Exactly solvable pieces for the spin-2 Heisenberg model on the stacked honeycomb lattice, J = (1, 1/3)

Spins 2 sit on the infinite stacked honeycomb lattice (identical layers directly above each other). Its 3D cell has two sites (A1, A2), and A2(−1,0,0) is A2 shifted by (−1,0,0) cells. Each cell's five bonds form two symmetry classes:
class 1, J₁ = 1: A1–A2, A1–A2(−1,0,0), A1–A2(0,−1,0) (in a layer, making sheets)
class 2, J₂ = 1/3: A1–A1(0,0,1), A2–A2(0,0,1) (between layers, making chains)
H = Σ J Sᵢ·Sⱼ counts each bond once, with ħ = 1. Bound the ground-state energy per site, e.

Decimal bounds are rounded outwards (lower ones down, upper ones up). Gaps and percentages come from the printed numbers.

Let cₖ be the mean of ⟨S·S⟩ over class k. The classes have 3/2 and 1 bonds per site, so e = (3/2)c₁ + (1/3)c₂. An operator inequality on a small piece, averaged over its symmetry copies, constrains c₁ and c₂ in any state. Minimizing e under such constraints gives a lower bound. A piece's sites are numbered as listed, and a sum of spins shares its letter with its quantum number.

Single bonds allow −6 ≤ c₁, c₂ ≤ 4, so e ≥ −11, with the optimum c = (−6, −6).

Stars.
(a) On the three-arm star {A1, A2, A2(−1,0,0), A2(0,−1,0)}, K = S₂+S₃+S₄ and T = S₁+K give S₁·K = (1/2)T(T+1) − (1/2)K(K+1) − 3, with minimum −14 at (K, T) = (6, 4) (next −12 at (5, 3), then −10 at (4, 2)). Its three bonds of class 1 give 3c₁ ≥ −14, which the last optimum's −18 violates.
(b) On the four-arm star {A1, A2, A1(0,0,1), A2(−1,0,0), A2(0,−1,0)}, K = S₂+S₃+S₄+S₅ and T = S₁+K give S₁·K = (1/2)T(T+1) − (1/2)K(K+1) − 3, with minimum −18 at (K, T) = (8, 6) (next −16 at (7, 5), then −14 at (6, 4)). Its bonds 1–2, 1–4, 1–5 (class 1) and 1–3 (class 2) give 3c₁ + c₂ ≥ −18, which the last optimum's −24 violates.
By (a) and (b), e = (1/6)(3c₁) + (1/3)(3c₁ + c₂) ≥ −7/3 − 6 = −25/3, now at c = (−14/3, −4).

Complete multipartite pieces.
(c) On the square {A1, A2(0,0,1), A2, A1(0,0,1)} (opposite corners first), K = S₁+S₂, L = S₃+S₄ and T = K+L give K·L = (1/2)T(T+1) − (1/2)L(L+1) − (1/2)K(K+1), with minimum −20 at (K, L, T) = (4, 4, 0) (next −19 at (4, 4, 1)). Its bonds 1–3, 2–4 (class 1) and 1–4, 2–3 (class 2) give 2c₁ + 2c₂ ≥ −20, which the last optimum's −52/3 satisfies.
They gain nothing, as c = (−14/3, −4) still satisfies the one inequality kept for these pieces.

Trial states give upper bounds.
Put A2 down and A1 up, reversing with each step along the third axis. Then 3 of 3 and 2 of 2 bonds are antiparallel, so c = (−4, −4) and e ≤ −22/3 < −7.3333.
On each antiparallel bond of class 1, with i up and j down, now apply exp(−2iθ SˣᵢSʸⱼ), and write s = sin θ, u = cos θ. These gates commute, and a partner of spin S shortens a site's mean spin by u^(2S). Summing 2S over a site's partners gives m = 12. With g = uᵐ⁻¹, a gated bond's ⟨S·S⟩ is multiplied by gᵢgⱼ + s(gᵢ + gⱼ), and any other's by u^(2S) for each partner that its ends don't share:
  c₁ = −4u²² − 8su¹¹
  c₂ = −4u²⁴
At s = 0.07, c ≈ (−4.3347, −3.7710) and e ≤ −7.7590.

Each row keeps the pieces above it, except in the last column. Gaps run from the exact fractions above to the −7.7590 of the gated state, relative to its magnitude.
pieces added | inequalities kept for these pieces (the strongest for each left side) | e ≥ | gap | e ≥ from these and single bonds
single bonds | 4 | −11.0000 | 42% | −11.0000
stars | 7 | −8.3334 | 7.4% | −8.3334
complete multipartite pieces | 1 | −8.3334 | 7.4% | −10.3334
The last column also rests on:
  for complete multipartite pieces, e = (7/6)c₁ + (1/6)(2c₁ + 2c₂) ≥ −7 − 10/3 = −31/3
Of the inequalities kept in all rows together, five aren't printed above, as no bound in the table needs them.

So −8.3334 ≤ e ≤ −7.7590. The gated state leaves slack 0.9959 in (a) and 1.2249 in (b). Multiplied by 1/6 and 1/3, that is 29% and 71% of the gap of 0.5744. With e ≤ −7.7590, the inequalities above force −4.667 ≤ c₁ ≤ −3.839; c₂ ≤ −2.277.

Varying J₂ alone also uses:
  c₁ + 2c₂ ≥ −14, from equal weights on the three-arm star {A1, A2, A1(0,0,1), A1(0,0,−1)}
  3c₁ + 2c₂ ≥ −22, from equal weights on the five-arm star {A1, A2, A1(0,0,1), A1(0,0,−1), A2(−1,0,0), A2(0,−1,0)}
The bound is then a broken line:
J₂ | optimal c | e ≥
0 to 1 | (−14/3, −4) | −7 − 4J₂
1 to 2 | (−4, −5) | −6 − 5J₂